Bounds at every coupling for a quadratic-plus-quartic potential in three dimensions

A particle in three dimensions has H = −∇² + V with V = 2r² + gr⁴ (ħ²/2m = 1). E₀ is its lowest energy. Enclose E₀ for every g > 0 between two values of a single function.

Bounds are rounded outwards (lower ones down, upper ones up). Percentage gaps come from the rounded numbers as printed.

The ground state has no node, so work among radial states. Here ∇²ψ = ψ″ + 2ψ′/r, with weight r².

With s = √⟨r²⟩, the uncertainty principle puts the kinetic energy at or above 9/(4s²), and ⟨r⁴⟩ ≥ s⁴. So E₀ ≥ ε(g), the minimum of Φ(s) = gs⁴ + 2s² + 9/(4s²). Setting Φ′ = 0 gives
  g = 9/(8s⁶) − 1/s² and ε = s² + 27/(8s²)
which is the global minimum, as Φ(t) − ε = (t² − s²)²[9/(4s⁴) + gt²]/t².

The state ψ = e^(−ar²/2) with a = 3/(2s²) saturates the first inequality, but has ⟨r⁴⟩ = 15/(4a²) = 5s⁴/3. So ε(g) ≤ E₀ ≤ ε(5g/3), and as g → ∞ the ratio of the bounds tends to (5/3)^(1/3) ≈ 1.19. At g = 1/10, 1 and 10, Φ is least near s = 1.005, 0.8901 and 0.6720, and at 5/3 times those couplings near 0.9915, 0.8463 and 0.6230.

At three couplings, the last bounds on E₀ and their gap as a share of the kinetic energy are
g | lower | upper | numerical (uncertified) | kinetic energy (uncertified) | gap
1/10 | 4.349 | 4.416 | 4.415 | 2.29 | 2.9%
1 | 5.05 | 5.43 | 5.41 | 3.12 | 12%
10 | 7.92 | 9.09 | 9.00 | 5.74 | 20%